Weighted clusters for the spin-1/2 XXZ model in a field on a bond-depleted face-centred cubic lattice, J = (1, 1, 1, 1), Δ = 0.5, h = 1.2

Spins 1/2 sit on an infinite face-centred cubic lattice with 1/12 of its bonds removed. Its 3D cell has two sites (A, B), and B(−1,0,0) is B shifted by (−1,0,0) cells. Each cell's eleven bonds form four symmetry classes:
class 1, J₁ = 1: A–B, A–B(−1,0,0), A–B(0,1,0), A–B(0,0,1), A–B(−1,1,0), A–B(−1,0,1), A–B(0,1,1), A–B(−1,1,1) (making a connected net)
class 2, J₂ = 1: B–B(1,0,0) (making chains)
class 3, J₃ = 1: A–A(1,0,0) (making chains)
class 4, J₄ = 1: A–A(0,1,0) (making chains)
H = Σ J (SˣᵢSˣⱼ + SʸᵢSʸⱼ + Δ SᶻᵢSᶻⱼ) − h Σ Sᶻᵢ counts each bond once, with Δ = 0.5, h = 1.2 and ħ = 1. Bound the ground-state energy per site, e.

Bounds are rounded outwards (lower ones down, upper ones up), and the levels in the term-by-term sum down. Unless stated otherwise, gaps and percentages come from the printed numbers.

Let t₁, t₂, t₃, t₄ be the means of ⟨SˣSˣ + SʸSʸ⟩ over each class, z₁, z₂, z₃, z₄ those of ⟨SᶻSᶻ⟩ over each class and m(A), m(B) those of ⟨Sᶻ⟩ over each letter's sites. Then e = 4t₁ + 0.5 t₂ + 0.5 t₃ + 0.5 t₄ + 2z₁ + 0.25 z₂ + 0.25 z₃ + 0.25 z₄ − 0.6 m(A) − 0.6 m(B). Let each bond take the field 0.1 |J| from an A site and 0.12 |J| from a B site. One bond splits by its total Sᶻ, with levels −0.125 ± √0.2501, 0.015, 0.235 in class 1; −0.625, 0.375, 0.005, 0.245 in class 2; −0.625, 0.375, 0.025, 0.225 in classes 3 and 4. Term by term, e ≥ −4 × 0.6251 − (3/2) × 0.625 = −3.4379.

Any state bounds e from above. These repeat a unit along the given cell vectors, perhaps with commuting or disjoint gates on top, so that interval arithmetic can evaluate them on the infinite lattice.
optimized unit | repeated by | e ≤
two unentangled spins | (1,0,0) (0,1,0) (0,0,1) | −0.6940
two spins with 11 commuting gates exp(−iθSᶻSᶻ), one a bond, in local axes | (1,0,0) (0,1,0) (0,0,1) | −0.7865
one 16-site cluster | (2,1,0) (1,−1,1) (1,−2,−1) | −0.7475
one 16-site cluster joined by four 4-site gates | (2,0,−1) (1,1,1) (0,2,−1) | −0.7711

For Anderson's cluster bound, spread one cell's total couplings, 8 for t₁, 1 for t₂, 1 for t₃, 1 for t₄, 4 for z₁, 0.5 for z₂, 0.5 for z₃, 0.5 for z₄, −1.2 for m(A) and −1.2 for m(B), over the matching terms in a cluster, to make an operator W. Averaged over its symmetry copies, ⟨W⟩ = 2e in the ground state, so e ≥ λ/2 for its lowest eigenvalue λ. The weights can be tuned, and other terms added with weights that cancel over equivalent places, since neither changes that average. These are five of 38 clusters tried with tuned weights, each the best trade-off of bound and simplicity in its size range, except IV, picked as a weaker contrast:
I, B with six of its ten neighbours: B, A(0,−1,−1), A(0,0,−1), B(−1,0,0), A(0,−1,0), A, A(1,−1,−1)
II, B with eight of its ten neighbours: B, A(0,−1,−1), A(0,0,−1), B(−1,0,0), A(0,−1,0), A, A(1,−1,−1), A(1,0,−1), B(1,0,0)
III, a triangle with nine of its 21 neighbours: A, B, A(1,0,0), B(0,1,0), A(0,−1,0), A(1,−1,0), B(1,0,0), B(−1,0,0), A(0,0,−1), A(1,0,−1), A(0,−1,−1), A(1,−1,−1)
IV, a square with four of its 26 neighbours and four further sites: A, A(1,0,0), A(1,1,0), A(0,1,0), B(1,1,0), B(−1,1,0), B(1,1,1), B(−1,1,1), B(2,1,0), B(−2,1,0), B(2,1,1), B(−2,1,1)
V, B with its ten neighbours and two further sites: B, B(1,0,0), B(−1,0,0), A, A(1,0,0), A(0,−1,0), A(0,0,−1), A(1,−1,0), A(1,0,−1), A(0,−1,−1), A(1,−1,−1), B(0,0,1), B(0,0,−1)

The table has certified lower bounds on e, with the number of free weights in brackets. The gap is from a row's best bound to the best trial state's energy, relative to that energy's magnitude, 0.7865.
cluster | sites | bonds by class | equal weights | tuned weights | added pair terms | added three-site terms | gap | seconds
I | 7 | 9+1+1+2 | −1.1784 | −1.0037 (23) | −1.0009 (27) | −0.9938 (95) | 26% | 1
II | 9 | 12+2+2+3 | −1.1198 | −0.9388 (20) | −0.9359 (24) | −0.9321 (115) | 19% | 6
III | 12 | 20+2+4+4 | −0.9967 | −0.8779 (13) | −0.8776 (19) | −0.8758 (119) | 11% | 52
IV | 12 | 8+4+2+2 | −1.7952 | −1.6564 (1) | −1.6509 (5) | −1.6480 (21) | 110% | 5
V | 13 | 24+2+4+4 | −0.9668 | −0.8761 (6) | none free | not run | 11% | 5
On III, tuned weights close 57% of the gap from −0.9967, added pair terms 0.14% and added three-site terms 0.86%. The 9 sites of II beat the 12 of IV by 0.7159.

Number the sites of IV from 1 to 12. Each row's terms share its weight evenly.
for | terms | equal weight | mean in a ground state of that W | tuned weight
t₁ | 1–6, 1–8, 2–5, 2–7, 3–5, 3–7, 4–6, 4–8 | 8 | −0.331 | 8
t₂ | 5–9, 6–10, 7–11, 8–12 | 1 | −0.096 | 1
t₃ | 1–2, 3–4 | 1 | −0.101 | 1
t₄ | 1–4, 2–3 | 1 | 0.191 | 1
z₁ | 1–6, 1–8, 2–5, 2–7, 3–5, 3–7, 4–6, 4–8 | 4 | −0.143 | 4
z₂ | 5–9, 6–10, 7–11, 8–12 | 0.5 | −0.050 | 0.5
z₃ | 1–2, 3–4 | 0.5 | −0.011 | 0.5
z₄ | 1–4, 2–3 | 0.5 | 0.056 | 0.5
m(A) | 1, 2, 3, 4 | −1.2 | 0.103 | −1.2
m(B) | 5, 6, 7, 8 | −0.6 | −0.084 | −1.2
m(B) | 9, 10, 11, 12 | −0.6 | 0.482 | 0
Equal weights let m(B) be −0.084 on site 5 but 0.482 on the equivalent site 9. Tuning gives these two terms the weights −0.30 and 0, and both means become 0.021 in a mixture of the tuned W's lowest states. For total Sᶻ = −2, −1, 0, 1, 2, W's lowest levels are −3.2352, −3.2930, −3.3142, −3.3091, −3.2792, and no other sector goes below the least of them. With these rounded weights, interval Cholesky factorization proves W ≥ −3.3143, so e ≥ −1.6572. The table's −1.6564 comes from a separate certificate, with the weights tuned to seven decimals.

That optimum still tells apart operators that the lattice makes equivalent. Added terms equalize the sets (a) and (b) in turn, each the best of up to four tried, using two of the four further free weights.
set | added terms | mean just before its turn | weight
(a) | SˣSˣ + SʸSʸ on 1–5, 1–7, 2–6, 2–8, 3–6, 3–8, 4–5, 4–7 | 0.118 | −0.35
(a) | SˣSˣ + SʸSʸ on 1–10, 1–12, 2–9, 2–11, 3–9, 3–11, 4–10, 4–12 | 0.161 | 0.35
(b) | Sᶻ₅Sᶻ₇, Sᶻ₆Sᶻ₈ | 0.041 | 0.05
(b) | Sᶻ₉Sᶻ₁₁, Sᶻ₁₀Sᶻ₁₂ | −0.032 | −0.05
The eleven earlier weights are now 8, 1, 1, 1, 4, 0.5, 0.5, 0.5, −1.2, −1.18, −0.02. With this rounding, W ≥ −3.3024, so e ≥ −1.6512, a gain of 0.006. With unrounded weights, the two steps bring 85% and 15% of the gain. The table's −1.6509 comes from a separate certificate, with all five free weights tuned to seven decimals.

The best lower bound is the table's entry for III with added three-site terms, whose certificate isn't printed. So −0.8758 ≤ e ≤ −0.7865, which is 0.0925 to 0.1818 below the unentangled state's −0.6940.
uncertified mean | optimum of cluster III | best trial state | difference × coefficient in e
t₁ | −0.2395 | −0.2418 | −0.0092
t₂ | 0.1637 | 0.2272 | 0.0318
t₃ | 0.1737 | 0.2076 | 0.0170
t₄ | 0.1881 | 0.2076 | 0.0098
z₁ | −0.0377 | −0.0196 | 0.0362
z₂ | 0.0077 | 0.0068 | −0.0002
z₃ | 0.0325 | 0.0263 | −0.0016
z₄ | 0.0345 | 0.0263 | −0.0021
m(A) | 0.1807 | 0.1117 | 0.0414
m(B) | 0.0258 | 0.0822 | −0.0338
The last column adds up to 0.0893, which is cluster III's gap.

Retuning cluster III, without added terms, at other values of h gives these bounds, beside some of its uncertified means:
h | e ≥ | m(A) | m(B)
0.45 | −0.8234 | 0.08 | 0.01
0.7 | −0.8366 | 0.10 | 0.02
0.95 | −0.8544 | 0.15 | 0.02
1.45 | −0.9070 | 0.22 | 0.03
1.7 | −0.9418 | 0.26 | 0.04
2.2 | −1.0232 | 0.27 | 0.08
Used as a trial state at another h, the original ground state has energy e + (−0.5 m(A) − 0.5 m(B))(h − 1.2), which can't be below that row's bound. Since e ≤ −0.7865, h = 2.2 gives 0.5 m(A) + 0.5 m(B) ≤ (−1.0232 + 0.7865)/(−1) ≤ 0.237 and h = 0.45 gives 0.5 m(A) + 0.5 m(B) ≥ (−0.8234 + 0.7865)/0.75 ≥ −0.050.